Temple–Kato bounds from the top down for a linear rotor in an axial field

(a) A linear rotor has H = L² + V with V = (1/4) cos θ + cos³θ, in units of its rotational constant. E₀ < E₁ < … are its levels among functions of θ alone. Starting from a crude lower bound on E₂, enclose E₁ and then E₀.
(b) As in (a), with V = (1/2) cos θ + cos³θ.
(c) As in (a), with V = cos θ + cos³θ.

Bounds are rounded outwards (lower ones down, upper ones up), and energy variances are rounded up. Gaps and percentages come from the rounded numbers as printed.

(a) Here ∇²ψ = ψ″ + ψ′ cot θ, with weight sin θ. With c = cos θ ∈ [−1, 1], V = c³ + c/4.

Without V, level n is n(n + 1). Since
  V + 5/4 = c³ + c/4 + 5/4 = (c + 1)[(c − 1/2)² + 1] ≥ 0
min–max gives E₂ ≥ 6 − 5/4 = 19/4.

Write η for a state's mean energy and σ² for its variance. For χ = 1/4 + c − c²/4, (H − 2)χ = −c⁵/4 + c⁴ + 3c³/16 − 3c²/4 + c/16. Averaging over the normalized measure, ⟨cⁿ⁺²⟩/⟨cⁿ⟩ = (n + 1)/(n + 3) and odd moments vanish, so ⟨c²⟩ = 1/3, ⟨c⁴⟩ = 1/5, ⟨c⁶⟩ = 1/7, ⟨c⁸⟩ = 1/9 and ⟨c¹⁰⟩ = 1/11. Then
  ‖χ‖² = ⟨c⁴/16 − c³/2 + 7c²/8 + c/2 + 1/16⟩ = 1/80 + 7/24 + 1/16 = 11/30
  (χ, (H − 2)χ) = ⟨c⁷/16 − c⁶/2 + 57c⁵/64 + 5c⁴/8 − 23c³/32 − c²/8 + c/64⟩ = −1/14 + 1/8 − 1/24 = 1/84
  ‖(H − 2)χ‖² = ⟨c¹⁰/16 − c⁹/2 + 29c⁸/32 + 3c⁷/4 − 383c⁶/256 − 5c⁵/32 + 75c⁴/128 − 3c³/32 + c²/256⟩ = 1/176 + 29/288 − 383/1792 + 15/128 + 1/768 = 247/22176
so η₁ = 2 + (1/84)/(11/30) = 313/154 and σ₁² = (247/22176)/(11/30) − (5/154)² < 0.0294. As (H − E₁)(H − 19/4) ≥ 0, E₁ ≥ 313/154 − 0.0294/(19/4 − 313/154) > 2.0216.

Now E₁ ≥ 2 serves in Temple's inequality for the lowest level. For ψ = 1 − c/2, Hψ = −c⁴/2 + c³ − c²/8 − 3c/4. With the same moments,
  ‖ψ‖² = ⟨c²/4 − c + 1⟩ = 1/12 + 1 = 13/12
  (ψ, Hψ) = ⟨c⁵/4 − c⁴ + 17c³/16 + c²/4 − 3c/4⟩ = −1/5 + 1/12 = −7/60
  ‖Hψ‖² = ⟨c⁸/4 − c⁷ + 9c⁶/8 + c⁵/2 − 95c⁴/64 + 3c³/16 + 9c²/16⟩ = 1/36 + 9/56 − 19/64 + 3/16 = 319/4032
so η = (−7/60)/(13/12) = −7/65 and σ² = (319/4032)/(13/12) − (7/65)² < 0.0615. Thus E₀ ≥ −7/65 − 0.0615/(2 + 7/65) > −0.1369.

Since E₀ ≤ −7/65, also (H + 7/65)(H − E₁) ≥ 0, and χ gives Kato's E₁ ≤ 313/154 + 0.0294/(313/154 + 7/65) < 2.0463.

So −0.1369 ≤ E₀ ≤ −0.1076, a gap of 2.6% of the zero-point energy (1.13). Numerically (uncertified) E₀ ≈ −0.11887. On the same scale the lower bound misses it by 1.6%, and the upper by 1.0%. The interval 2.0216 ≤ E₁ ≤ 2.0463, around the numerical 2.03476, is 1.1% of the numerical spacing. Note that η₁ ≈ 2.03247 lies below E₁, so it is no upper bound.

(b) With c = cos θ ∈ [−1, 1], V = c³ + c/2.

Without V, level n is n(n + 1). Since
  V + 3/2 = c³ + c/2 + 3/2 = (c + 1)[(c − 1/2)² + 5/4] ≥ 0
min–max gives E₂ ≥ 6 − 3/2 = 9/2.

For χ = 5/16 + c − 5c²/16, (H − 2)χ = −5c⁵/16 + c⁴ + 5c³/32 − 3c²/4 + 5c/32. Averaging over the normalized measure, ⟨cⁿ⁺²⟩/⟨cⁿ⟩ = (n + 1)/(n + 3) and odd moments vanish, so ⟨c²⟩ = 1/3, ⟨c⁴⟩ = 1/5, ⟨c⁶⟩ = 1/7, ⟨c⁸⟩ = 1/9 and ⟨c¹⁰⟩ = 1/11. Then
  ‖χ‖² = ⟨25c⁴/256 − 5c³/8 + 103c²/128 + 5c/8 + 25/256⟩ = 5/256 + 103/384 + 25/256 = 37/96
  (χ, (H − 2)χ) = ⟨25c⁷/256 − 5c⁶/8 + 437c⁵/512 + 45c⁴/64 − 3c³/4 − 5c²/64 + 25c/512⟩ = −5/56 + 9/64 − 5/192 = 17/672
  ‖(H − 2)χ‖² = ⟨25c¹⁰/256 − 5c⁹/8 + 231c⁸/256 + 25c⁷/32 − 1611c⁶/1024 + 5c⁵/64 + 313c⁴/512 − 15c³/64 + 25c²/1024⟩ = 25/2816 + 77/768 − 1611/7168 + 313/2560 + 25/3072 = 729/49280
so η₁ = 2 + (17/672)/(37/96) = 535/259 and σ₁² = (729/49280)/(37/96) − (17/259)² < 0.0341. As (H − E₁)(H − 9/2) ≥ 0, E₁ ≥ 535/259 − 0.0341/(9/2 − 535/259) > 2.0516.

Now E₁ ≥ 2 serves in Temple's inequality for the lowest level. For ψ = 1 − 3c/5 + c²/5, Hψ = c⁵/5 − 3c⁴/5 + 11c³/10 + 9c²/10 − 7c/10 − 2/5. With the same moments,
  ‖ψ‖² = ⟨c⁴/25 − 6c³/25 + 19c²/25 − 6c/5 + 1⟩ = 1/125 + 19/75 + 1 = 473/375
  (ψ, Hψ) = ⟨c⁷/25 − 6c⁶/25 + 39c⁵/50 − 27c⁴/25 + 21c³/50 + 31c²/25 − 23c/50 − 2/5⟩ = −6/175 − 27/125 + 31/75 − 2/5 = −622/2625
  ‖Hψ‖² = ⟨c¹⁰/25 − 6c⁹/25 + 4c⁸/5 − 24c⁷/25 − 3c⁶/20 + 133c⁵/50 − c⁴/4 − 107c³/50 − 23c²/100 + 14c/25 + 4/25⟩ = 1/275 + 4/45 − 3/140 − 1/20 − 23/300 + 4/25 = 7237/69300
so η = (−622/2625)/(473/375) = −622/3311 and σ² = (7237/69300)/(473/375) − (622/3311)² < 0.0476. Thus E₀ ≥ −622/3311 − 0.0476/(2 + 622/3311) > −0.2097.

Since E₀ ≤ −622/3311, also (H + 622/3311)(H − E₁) ≥ 0, and χ gives Kato's E₁ ≤ 535/259 + 0.0341/(535/259 + 622/3311) < 2.0808.

So −0.2097 ≤ E₀ ≤ −0.1878, a gap of 1.7% of the zero-point energy (1.31). Numerically (uncertified) E₀ ≈ −0.19338. On the same scale the lower bound misses it by 1.2%, and the upper by 0.43%. The interval 2.0516 ≤ E₁ ≤ 2.0808, around the numerical 2.06851, is 1.3% of the numerical spacing. Note that η₁ ≈ 2.06564 lies below E₁, so it is no upper bound.

(c) With c = cos θ ∈ [−1, 1], V = c³ + c.

Without V, level n is n(n + 1). Since
  V + 2 = c³ + c + 2 = (c + 1)[(c − 1/2)² + 7/4] ≥ 0
min–max gives E₂ ≥ 6 − 2 = 4.

For χ = 2/5 + c − 2c²/5, (H − 2)χ = −2c⁵/5 + c⁴ − 3c²/5 + 2c/5. Averaging over the normalized measure, ⟨cⁿ⁺²⟩/⟨cⁿ⟩ = (n + 1)/(n + 3) and odd moments vanish, so ⟨c²⟩ = 1/3, ⟨c⁴⟩ = 1/5, ⟨c⁶⟩ = 1/7, ⟨c⁸⟩ = 1/9 and ⟨c¹⁰⟩ = 1/11. Then
  ‖χ‖² = ⟨4c⁴/25 − 4c³/5 + 17c²/25 + 4c/5 + 4/25⟩ = 4/125 + 17/75 + 4/25 = 157/375
  (χ, (H − 2)χ) = ⟨4c⁷/25 − 4c⁶/5 + 21c⁵/25 + 16c⁴/25 − 19c³/25 + 4c²/25 + 4c/25⟩ = −4/35 + 16/125 + 4/75 = 176/2625
  ‖(H − 2)χ‖² = ⟨4c¹⁰/25 − 4c⁹/5 + c⁸ + 12c⁷/25 − 38c⁶/25 + 4c⁵/5 + 9c⁴/25 − 12c³/25 + 4c²/25⟩ = 4/275 + 1/9 − 38/175 + 9/125 + 4/75 = 2932/86625
so η₁ = 2 + (176/2625)/(157/375) = 2374/1099 and σ₁² = (2932/86625)/(157/375) − (176/1099)² < 0.0552. As (H − E₁)(H − 4) ≥ 0, E₁ ≥ 2374/1099 − 0.0552/(4 − 2374/1099) > 2.1301.

Now E₁ ≥ 17/8 serves in Temple's inequality for the lowest level. For ψ = 1 − 2c/3 + c²/6, Hψ = c⁵/6 − 2c⁴/3 + 7c³/6 + c²/3 − c/3 − 1/3. With the same moments,
  ‖ψ‖² = ⟨c⁴/36 − 2c³/9 + 7c²/9 − 4c/3 + 1⟩ = 1/180 + 7/27 + 1 = 683/540
  (ψ, Hψ) = ⟨c⁷/36 − 2c⁶/9 + 29c⁵/36 − 25c⁴/18 + 8c³/9 + c²/2 − c/9 − 1/3⟩ = −2/63 − 5/18 + 1/6 − 1/3 = −10/21
  ‖Hψ‖² = ⟨c¹⁰/36 − 2c⁹/9 + 5c⁸/6 − 13c⁷/9 + 29c⁶/36 + 10c⁵/9 − 2c⁴/9 − c³ − c²/9 + 2c/9 + 1/9⟩ = 1/396 + 5/54 + 29/252 − 2/45 − 1/27 + 1/9 = 277/1155
so η = (−10/21)/(683/540) = −1800/4781 and σ² = (277/1155)/(683/540) − (1800/4781)² < 0.0479. Thus E₀ ≥ −1800/4781 − 0.0479/(17/8 + 1800/4781) > −0.3957.

Since E₀ ≤ −1800/4781, also (H + 1800/4781)(H − E₁) ≥ 0, and χ gives Kato's E₁ ≤ 2374/1099 + 0.0552/(2374/1099 + 1800/4781) < 2.1820.

So −0.3957 ≤ E₀ ≤ −0.3764, a gap of 1.2% of the zero-point energy (1.62). Numerically (uncertified) E₀ ≈ −0.38460. On the same scale the lower bound misses it by 0.69%, and the upper by 0.51%. The interval 2.1301 ≤ E₁ ≤ 2.1820, around the numerical 2.15328, is 2.0% of the numerical spacing.